Entropy of a lattice gas with plaquette interactions

Each site of the infinite square lattice is empty (0) or occupied (1). Every 2×2 block has Boltzmann weight 1 with no particle, one particle, just a pair along x or four particles; and is otherwise forbidden. Bound κ = lim Z^(1/N), where Z sums these weights on a rectangle of N sites with free boundaries. The entropy per site is ln κ.

Bounds are rounded outwards (lower ones down, upper ones up), and the gaps between them come from the printed numbers.

Let λₙ and μₙ be the growth factors of Z per row on an open strip and on a cylinder, with rows of n sites along x. Building Z column by column instead uses a matrix S that is symmetric, because the weights are mirror symmetric. Rayleigh's principle for S, with half of a strip as trial vector, gives κ^(n−m) ≥ λₙ/λₘ for odd m < n, and tr Sⁿ gives κⁿ ≤ μₙ for even n (Calkin–Wilf).

Each growth factor is the top eigenvalue of a transfer matrix T. Rows equivalent under spatial symmetry form one class, as do those joined by a slash, which continue alike. Entry (i, j) sums the weights of all rows of class j that can follow one of class i. Rows that are forbidden, or that nothing can follow, are left out.

Strip of 1, on 0, 1: T = [1 1; 1 1], so λ₁ = 2.
Strip of 2, on 00, 01, 11: T = [1 2 1; 1 0 0; 1 0 1] has the characteristic factor x³ − 2x² − 2x + 2, so λ₂ ≈ 2.4812. Closing it changes nothing, so μ₂ = λ₂.
Strip of 3, on 000, 001, 010/011/101, 111: T = [1 2 4 1; 1 1 0 0; 1 0 0 0; 1 0 0 1] has the characteristic factor x² − 4x + 2, so λ₃ = 2 + √2 ≈ 3.4142.
Cylinder of 3, on 000, 001/011, 111: T = [1 6 1; 1 0 0; 1 0 1] has the characteristic factor x³ − 2x² − 6x + 6, so μ₃ ≈ 3.2731.
Strip of 4, on 0000, 0001, 0010/0011, 0101/0110/0111/1001/1011, 1111: T = [1 2 4 8 1; 1 1 2 0 0; 1 1 0 0 0; 1 0 0 0 0; 1 0 0 0 1] maps (59, 24, 17, 12, 15) to (286, 117, 83, 59, 74), so 286/59 ≤ λ₄ ≤ 74/15. Numerically, λ₄ ≈ 4.8714.
Cylinder of 4, on 0000, 0001, 0011/0101/0111, 1111: T = [1 4 10 1; 1 1 0 0; 1 0 0 0; 1 0 0 1] has the characteristic factor x³ − 2x² − 14x + 10, so μ₄ ≈ 4.5800.
Strip of 5, on 00000, 00001, 00010/00011, 00100, 00101/00110/00111, 01001/01010/01011/01101/01110/01111/10011/10101/10111/11011, 10001, 11111: T = [1 2 4 1 6 16 1 1; 1 1 2 1 3 0 0 0; 1 1 2 0 0 0 0 0; 1 2 0 0 0 0 1 0; 1 1 0 0 0 0 0 0; 1 0 0 0 0 0 0 0; 1 0 0 1 0 0 0 0; 1 0 0 0 0 0 0 1] maps (49, 20, 14, 14, 10, 7, 9, 8) to (348, 141, 97, 98, 69, 49, 63, 57), so 69/10 ≤ λ₅ ≤ 57/8. Numerically, λ₅ ≈ 7.0316.
Strip of 6, on 000000, 000001, 000010/000011, 000100, 000101/000110/000111, 001001/001010/001011/001101/001110/001111, 001100, 010001/100011, 010010/010011/010101/010110/010111/011001/011011/011101/011110/011111/100101/100111/101011/101101/101111/110011/110111, 100001, 111111: T = [1 2 4 2 6 12 1 4 30 1 1; 1 1 2 2 3 6 1 0 0 0 0; 1 1 2 1 3 0 0 0 0 0 0; 1 2 2 0 0 0 0 2 0 1 0; 1 1 2 0 0 0 0 0 0 0 0; 1 1 0 0 0 0 0 0 0 0 0; 1 2 0 0 0 0 0 0 0 1 0; 1 0 0 1 0 0 0 0 0 0 0; 1 0 0 0 0 0 0 0 0 0 0; 1 0 0 2 0 0 1 0 0 0 0; 1 0 0 0 0 0 0 0 0 0 1], so λ₆ ≈ 10.178.
Cylinder of 6, on 000000, 000001, 000011, 000101/000111, 001001/001011/001111/010101/010111/011011/011111, 111111: T = [1 6 6 12 38 1; 1 3 2 2 0 0; 1 2 1 0 0 0; 1 1 0 0 0 0; 1 0 0 0 0 0; 1 0 0 0 0 1] maps (58, 15, 10, 8, 6, 7) to (539, 139, 98, 73, 58, 65), so 73/8 ≤ μ₆ ≤ 98/10. Numerically, μ₆ ≈ 9.3839.
Cylinder of 8, on 00000000, 00000001, 00000011, 00000101/00000111, 00001001/00001011/00001111, 00010001, 00010011/00010101/00010111/00011011/00011111, 00100101/00100111/00101011/00101101/00101111/00110011/00110111/00111111/01010101/01010111/01011011/01011111/01101111/01110111/01111111, 11111111: T = [1 8 8 16 32 4 56 130 1; 1 5 4 6 8 1 7 0 0; 1 4 3 4 4 0 0 0 0; 1 3 2 2 0 0 0 0 0; 1 2 1 0 0 0 0 0 0; 1 2 0 0 0 1 0 0 0; 1 1 0 0 0 0 0 0 0; 1 0 0 0 0 0 0 0 0; 1 0 0 0 0 0 0 0 1] maps (294, 73, 50, 35, 25, 24, 19, 15, 16) to (5764, 1426, 976, 683, 490, 464, 367, 294, 310), so 367/19 ≤ μ₈ ≤ 5764/294. Numerically, μ₈ ≈ 19.550.

Each eigenvalue lies between a Rayleigh quotient and the largest ratio (Tv)ᵢ/vᵢ of a positive vector (Collatz–Wielandt), and what follows uses those enclosures unrounded, or the exact values. The table skips some odd n, takes the best m, and gives the least gap so far in ln κ over the entropy, Δ ≈ 0.371 per site.
n | m | κ ≥ | κ ≤ | gap/Δ | time
2 | 1 | 1.2405 | 1.5752 | 64% | <0.01 s
3 | 1 | 1.3065 | – | 50% | <0.01 s
4 | 3 | 1.4268 | 1.4630 | 6.8% | <0.01 s
5 | 3 | 1.4351 | – | 5.2% | <0.01 s
6 | 5 | 1.4474 | 1.4524 | 0.93% | <0.01 s
8 | 7 | 1.4488 | 1.4501 | 0.24% | <0.01 s
10 | 9 | 1.44894 | 1.44939 | 0.084% | <0.01 s
12 | 11 | 1.44895 | 1.44914 | 0.035% | 0.03 s
14 | 13 | 1.448957 | 1.449034 | 0.014% | 0.1 s
16 | 15 | 1.448957 | 1.448991 | 0.0063% | 0.5 s

Strips and cylinders with rows along y give 1.4439 ≤ κ ≤ 1.4500 up to n = 10.

Altogether 0.370843 ≤ ln κ ≤ 0.370868. With activities exp(∓0.02) for state 1, μ₁₆ gives κ ≤ 1.442843 and κ ≤ 1.455227. By convexity, with κ ≥ 1.448957, its share ρ of the sites obeys 0.2114 ≤ ρ ≤ 0.2159.